Making a bootstrap see the offset charge of a circuit of four Josephson junctions on three islands

Superconducting islands 1, 2 and 3 and the ground, 0, are joined by the junctions 1–0 (area 0.5), 1–2, 1–3 (flux phase π) and 3–0 (area 0.5). A junction of the default area, 1, has capacitance C and Josephson energy 1, in units of e²/2C. A further capacitance 0.5C joins each of 1–2 and 2–3. H = 4(n − g)ᵀc⁻¹(n − g) + V, where c is the capacitance matrix in units of C, nⱼ = −i ∂/∂φⱼ counts Cooper pairs, with no cut-off, the offset charges are g = (0.1, 0, 0.5), and
  V = −0.5 cos φ₁ − 0.5 cos φ₃ + cos(φ₁ − φ₃) − cos(φ₁ − φ₂).
Bound the ground energy E₀.

Bounds, including those on the charging energy, ε and the shift, are rounded outwards (lower ones down, upper ones up). Gaps and percentages come from the printed numbers.

Here c = [3, −1.5, −1; −1.5, 2, −0.5; −1, −0.5, 2], so the charging energy at g = 0 is (60n₁² + 112n₁n₂ + 88n₁n₃ + 80n₂² + 96n₂n₃ + 60n₃²)/13. With the offsets it is (300n₁² + 560n₁n₂ + 440n₁n₃ + 400n₂² + 480n₂n₃ + 300n₃² − 280n₁ − 296n₂ − 344n₃ + 100)/65. With uⱼ = exp(iφⱼ), n − g has the same commutators as n, so squares alone can't prove more than the ground energy at g = 0. But charges are integers, which makes each of these products P nonnegative:
  n₁(n₁ − 1), n₂(n₂ − 1), n₃(n₃ − 1), (n₁ + n₂)(n₁ + n₂ − 1), (n₁ + n₃)(n₁ + n₃ − 1), (n₂ + n₃)(n₂ + n₃ − 1), (n₁ − n₃)(n₁ − n₃ + 1), (n₁ − n₂)(n₁ − n₂ − 1), (n₂ − n₃)(n₂ − n₃ + 1), (n₁ + n₂ + n₃)(n₁ + n₂ + n₃ − 1)

Subtracting
  0.8n₃(n₃ − 1) + 0.1(n₁ + n₂)(n₁ + n₂ − 1) + 2.8(n₁ + n₂ + n₃)(n₁ + n₂ + n₃ − 1)
leaves the charging energy (223n₁² + 366n₁n₂ + 152n₁n₃ + 423n₂² + 232n₂n₃ + 132n₃² − 183n₁ − 215n₂ − 220n₃ + 200)/130, which is at least 0.7975 for all real n. Its offset can only raise the energy, so E₀ ≥ 0.7975 + min ε, where ε is the local energy of any exp F under (223n₁² + 366n₁n₂ + 152n₁n₃ + 423n₂² + 232n₂n₃ + 132n₃²)/130 + V. Take
  F = 0.16 cos φ₁ + 0.23 cos φ₃ − 0.37 cos(φ₁ − φ₃) + 0.33 cos(φ₁ − φ₂)
  ∂₁F = −0.16 sin φ₁ + 0.37 sin(φ₁ − φ₃) − 0.33 sin(φ₁ − φ₂)
  ∂₂F = 0.33 sin(φ₁ − φ₂)
  ∂₃F = −0.23 sin φ₃ − 0.37 sin(φ₁ − φ₃)
  ε = (−709743 − 491088 cos φ₁ − 42240 cos φ₂ − 518752 cos φ₃ + 57088 cos 2φ₁ + 55936 cos(φ₁ + φ₃) + 1041864 cos(φ₁ − φ₃) − 752000 cos(φ₁ − φ₂) + 195360 cos(φ₂ − φ₃) + 69828 cos 2φ₃ − 174048 cos(2φ₁ − φ₃) + 42240 cos(2φ₁ − φ₂) − 95312 cos(φ₁ − 2φ₃) − 60720 cos(φ₁ − φ₂ + φ₃) + 60720 cos(φ₁ − φ₂ − φ₃) + 277907 cos(2φ₁ − 2φ₃) − 195360 cos(2φ₁ − φ₂ − φ₃) + 304920 cos(2φ₁ − 2φ₂))/2600000
A sum of squares proves ε ≥ −0.91, so E₀ ≥ −0.1125. On the charge states (−1, 0, 2), (−1, 1, 1), (0, 0, 0), (0, 0, 1), (1, −1, 1), (1, 0, 0),
  H = [4.8, 0, 0, 0.5, 0, 0; 0, 44/13, 0, −0.5, 0, 0; 0, 0, 20/13, −0.25, 0, −0.25; 0.5, −0.5, −0.25, 56/65, −0.5, 0.5; 0, 0, 0, −0.5, 172/65, 0; 0, 0, −0.25, 0.5, 0, 24/13],
and the vector (−0.11, 0.17, 0.15, 1, 0.22, −0.32) gives E₀ ≤ 0.411.

Level L imposes ⟨O†O⟩ ≥ 0 on products of up to L of V's exponentials, or up to L − 1 and one charge, and ⟨O†PO⟩ ≥ 0 on products of up to L − 1. The duals are checked exactly. The gap is the distance to the best upper bound, relative to the shift E₀(g) − E₀(0) ≈ 0.771.

L | free moments | lower bound without P | with P | gap | seconds
1 | 38 | −0.67 | −0.01 | 0.45 | 0.06
2 | 340 | −0.4463 | 0.3194 | 0.020 | 8

A trial state with all |nⱼ| ≤ 9 gives E₀ ≤ 0.335. At g = 0, the last bound without P and a similar trial state put E₀(0) in [−0.4463, −0.4364], so the shift lies in [0.7558, 0.7813].

kept at level 2 (selected cases) | lower bound | part of the full gain
no P | −0.4463 | 0%
only ⟨P⟩ ≥ 0 | 0.2248 | 87.6%
only single islands' P | −0.2098 | 30.9%
only P = n₁(n₁ − 1) | −0.4415 | 0.6%
only P = n₂(n₂ − 1) | −0.4463 | 0%
only P = n₃(n₃ − 1) | −0.2098 | 30.9%
only P = (n₁ + n₂)(n₁ + n₂ − 1) | −0.4321 | 1.9%
only P = (n₁ + n₃)(n₁ + n₃ − 1) | −0.3214 | 16.3%
only P = (n₂ + n₃)(n₂ + n₃ − 1) | −0.3545 | 12.0%
only P = (n₁ + n₂ + n₃)(n₁ + n₂ + n₃ − 1) | 0.1761 | 81.3%
everything | 0.3194 | 100%

The last optimum without P has ⟨n⟩ = g, and its least ⟨P⟩ is ⟨(n₁ + n₂ + n₃)(n₁ + n₂ + n₃ − 1)⟩ = −0.23, which no integer charge allows.

As the first offset varies:

g₁ | E₀, from level 2 and a trial state
0 | [0.543, 0.565]
0.2 | [0.093, 0.108]
0.3 | [−0.064, −0.050]
0.4 | [−0.155, −0.141]